Lower bounds from spin-reflection positivity for a ring of 12 sites in the attractive Hubbard model

The 12 sites have one orbital each, and the 12 bonds are 1–2–…–12 and 1–12. The Hamiltonian is H = −t Σ hᵢⱼ + U Σ nᵢ↑nᵢ↓, where hᵢⱼ = Σσ (c†ᵢσ cⱼσ + h.c.) hops along a bond. Here t = 1 and U = −2, so energies are in units of t.

E(N) is the lowest energy of this finite lattice model with N electrons. We certify E(12) and its even neighbours.

Bounds are rounded outwards (lower ones down, upper ones up), unless marked ≈. Differences and percentages come from the printed numbers, and errors marked < are rounded up.

Every multiplet of 12 electrons has a state with six of each spin. Its amplitudes form a 924×924 matrix W, indexed by the up and down occupations a and b. H acts as L(W) = TW + WT + D∘W, where T is the one-body operator for six spinless fermions, ∘ multiplies entries and D(a, b) = −2a·b. So D is minus a Gram matrix.

Replacing a Hermitian W by |W| can't raise that term and changes no other, so some lowest state has W₀ ⪰ 0 (Lieb). If W ≻ 0 and L(W) ⪰ eW, then E(12) tr(W₀W) = tr(W₀L(W)) ≥ e tr(W₀W). This matrix form of Barta's bound needs only 924×924 factorizations for 853,776 amplitudes. The one-electron levels are ±2, ±1.732 (twice), ±1 (twice) and 0 (twice). W = 1 has L(W) = 2T − 12, so the lowest six give e ≈ 2×(−7.464) − 12 = −26.928. The best determinant found gives −21.33794 and a converged Lanczos vector −22.04176. Errors below are measured from the latter, as shares of the correlation energy between the two, 0.70382.

The matrix exp(−βT) is a number-projected BCS state, and multiplying its entries by exp(−gD), a Gutzwiller factor, keeps it positive. With tr W² = 1 and δ = 10⁻⁷ added to the diagonal, the largest e and the Rayleigh quotient bracket E(12) (a dash is below −100):

β | g = 0 | g = 0.05 | g = 0.1 | g = 0.2 | g = 0.3
0.3 | [−23.9, −18.1] | [−24.1, −17.7] | [−24.3, −17.3] | [−24.7, −16.5] | [−25.0, −15.8]
0.5 | [−22.93, −20.2] | [−23.2, −19.9] | [−23.4, −19.5] | [−23.8, −18.7] | [−24.2, −17.8]
0.7 | [−33, −21.11] | [−22.85, −21.0] | [−22.76, −20.8] | [−23.2, −20.1] | [−23.6, −19.3]
1.5 | [–, −21.42] | [−59, −21.71] | [−34, −21.88] | [−22.46, −21.88] | [−22.79, −21.48]
3 | [–, −21.16] | [−73, −21.53] | [−44, −21.79] | [−33, −21.971] | [−29.3, −21.73]
10 | [–, −21.09] | [–, −21.47] | [−76, −21.73] | [−50, −21.93] | [−40, −21.73]

The best lower bound here, at β = 1.5 and g = 0.2, errs by 59%, and the best upper bound, at β = 3 and g = 0.2, by 10%. The latter state's own lower bound is worse than that of W = 1. Lanczos vectors grown from W = 1 needn't be positive, so δ is tuned for their lower bounds.

steps | least eigenvalue of W | δ | E(12) ≥ | error | E(12) ≤ | error
4 | −0.03 | 0.1 | −24.29 | 319% | −19.923 | 301%
8 | −0.007 | 0.03 | −22.74 | 99% | −21.879 | 23%
12 | −0.001 | 0.01 | −22.90 | 122% | −22.0338 | 1.1%
16 | −2×10⁻⁴ | 0.003 | −22.22 | 25% | −22.04157 | 0.027%
24 | −2×10⁻⁷ | 3×10⁻⁵ | −22.0459 | 0.59% | −22.04176 | <0.002%

After 56 Lanczos steps, W's eigenvalues begin 0.643, 0.643, 0.129, 0.129 and 0.129. With δ = 10⁻⁷ it proves −22.04177 ≤ E(12) ≤ −22.04176, in 6.9 s. Other sectors go the same way.

N | size of W | free electrons | E(N) ≥ | E(N) ≤ | E(N) − E(N − 2)
6 | 220 | −10.928 | −13.0413 | −13.0412 | –
8 | 495 | −12.928 | −16.5851 | −16.5850 | [−3.5439, −3.5437]
10 | 792 | −14.928 | −19.8958 | −19.8957 | [−3.3108, −3.3106]
12 | 924 | −14.928 | −22.0418 | −22.0417 | [−2.1461, −2.1459]
14 | 792 | −14.928 | −23.8958 | −23.8957 | [−1.8541, −1.8539]
16 | 495 | −12.928 | −24.5851 | −24.5850 | [−0.6894, −0.6892]

So at N = 12 the next pair costs 0.2918 to 0.2922 more than the last, against 0.000 for free electrons.